Certified bond orders and charges of a C₁₁H₁₁ cation with one pentagon in the Hubbard model

The neutral parent is C₁₁H₁₁, with the SMILES [CH2]C(=C)C=C1C(=C)C=CC1=C. Its 11 carbons, numbered in that order, have one π orbital each, and the 11 bonds are 1–2–3, 4–5–6–7, 8–9–10–11, 2–4, 5–10 and 6–8. The Hamiltonian is H = −t Σ hᵢⱼ + U Σ nᵢ↑nᵢ↓, where hᵢⱼ = Σσ (c†ᵢσ cⱼσ + h.c.) hops along a bond. Here t = 1 and U = 1.5, so energies are in units of t.

Consider the lowest state of this finite lattice model with 10 π electrons and total spin S = Sᶻ = 0, or the equal mixture if there are several. We bound its expectation values of 12 local operators X, such as h₈₉, n₈, n₁↑n₁↓ and S₈·S₉. A bond's order is ⟨hᵢⱼ⟩/2.

Bounds are rounded outwards (lower ones down, upper ones up, after a tiny safety margin that can shift even round values). Ratios and percentages come from the printed numbers.

The Hückel levels are −2.334, −1.745, −1.247, −0.878, −0.330, 0, 0.445, 0.476, 1.643, 1.802 and 2.169, so 10 free electrons close a shell below a gap of 0.330. Atom by atom, the frontier orbitals are (0.21, 0.07, 0.21, −0.40, −0.20, 0.17, 0.51, −0.25, −0.25, 0.17, 0.51) at −0.330 and (0.71, 0, −0.71, 0, 0, 0, 0, 0, 0, 0, 0) at 0. A Lanczos vector of spin 0 over 213,444 determinants shows that the lowest singlet has ⟨H⟩ ≤ −10.0215, against −9.6549 for the best determinant found, a correlation energy of 0.3666. So that singlet's ⟨X⟩ lies between the least and greatest values over all moments that obey its ceiling on ⟨H⟩, make ⟨A†B⟩ a positive semidefinite matrix, and have ⟨A†Z⟩ = 0 for Z = Σnᵢ − 10 and the total Sᶻ and S⁺. They are also invariant under spin rotations and the four permutations of the atoms that preserve H. A and B run over 1, cᵢσ, nᵢ, nᵢ↑nᵢ↓, cᵢ↑cᵢ↓ and the spins Sᵢ and the families below, together with adjoints, spin-rotated images and i ↔ j.

level | added | moments | ⟨H⟩ ≥ | room under the ceiling | room/correlation energy | seconds for all X
1 | nᵢ↓cᵢ↑ on the 11 atoms | 286 | −10.5680 | 0.5465 | 149% | 3.2
2 | Sᶻᵢcⱼ↑ + S⁻ᵢcⱼ↓ on the 11 bonds | 557 | −10.2989 | 0.2774 | 76% | 8.4
3 | Sᶻᵢcₖ↑ + S⁻ᵢcₖ↓ on the 15 pairs i, k two bonds apart; c†ᵢσ cⱼσ′ and cᵢσ cⱼσ′ on the 11 bonds; c†ⱼ↓cᵢ↑cᵢ↓ on the 11 bonds | 1932 | −10.1578 | 0.1363 | 37% | 100
4 | stationarity conditions, ⟨[H, A†B]⟩ = 0, true of any eigenstate, for A and B of the form cᵢ↑ or nᵢ↓cᵢ↑ | 1991 | −10.1533 | 0.1318 | 36% | 140

Each end of each interval on ⟨X⟩ has its own verified certificate.

X | free electrons | level 1 | level 2 | level 3 | level 4 | symmetry-averaged trial state
h₁₂ | 1.279 | [0.67, 1.42] | [0.82, 1.40] | [0.933, 1.353] | [1.034, 1.295] | 1.210
h₂₄ | 0.841 | [−0.09, 1.62] | [0.21, 1.46] | [0.426, 1.306] | [0.629, 1.098] | 0.850
h₄₅ | 1.526 | [0.30, 1.90] | [0.70, 1.80] | [0.934, 1.693] | [1.067, 1.567] | 1.456
h₅₆ | 0.783 | [0.19, 1.25] | [0.38, 1.16] | [0.524, 1.063] | [0.664, 0.926] | 0.764
h₈₉ | 1.623 | [0.34, 1.95] | [0.73, 1.87] | [1.014, 1.787] | [1.150, 1.656] | 1.560
h₈₉ − h₅₆ | 0.840 | [−0.53, 1.42] | [−0.13, 1.20] | [0.165, 1.068] | [0.358, 0.889] | 0.796
n₁ | 0.495 | [0.37, 1.25] | [0.44, 1.14] | [0.500, 1.065] | [0.561, 1.003] | 0.602
n₈ | 1.027 | [0.56, 1.26] | [0.68, 1.18] | [0.774, 1.121] | [0.834, 1.050] | 1.016
n₁↑n₁↓ | 0.061 | [−0.01, 0.28] | [0.00, 0.21] | [0.007, 0.168] | [0.028, 0.130] | 0.035
n₆↑n₆↓ | 0.259 | [0.01, 0.41] | [0.05, 0.34] | [0.093, 0.292] | [0.151, 0.221] | 0.202
S₅·S₆ | −0.058 | [−0.61, 0.61] | [−0.28, 0.06] | [−0.183, 0.007] | [−0.164, −0.006] | −0.072
S₈·S₉ | −0.247 | [−0.69, 0.69] | [−0.56, 0.00] | [−0.477, −0.103] | [−0.396, −0.147] | −0.338

Level 3 proves that bond 8–9 has a higher order than 5–6. No level proves that the interaction lowers ⟨n₁↑n₁↓⟩, that the interaction lowers ⟨S₈·S₉⟩, that atom 8 has a negative π charge or that atom 1 has a positive π charge, as in the trial state. Subtracting level 4's intervals of h₈₉ and h₅₆ would give [0.224, 0.992], 1.45 times as wide as bounding the difference itself. Stationarity narrows the intervals by 17% for S₅·S₆ up to 65% for n₆↑n₆↓.

A worse trial state raises the ceiling. At level 3 the interval for h₅₆ then grows like this:

ceiling raised by | room | interval | width/√room
0 | 0.1363 | [0.524, 1.063] | 1.5
0.1 | 0.2363 | [0.424, 1.131] | 1.5
0.4 | 0.5363 | [0.205, 1.252] | 1.4
2 | 2.1363 | [−0.493, 1.415] | 1.3

From the first row to the third, the width goes as the room to the power 0.48, near the ½ expected if the least energy at fixed ⟨X⟩ is quadratic in ⟨X⟩.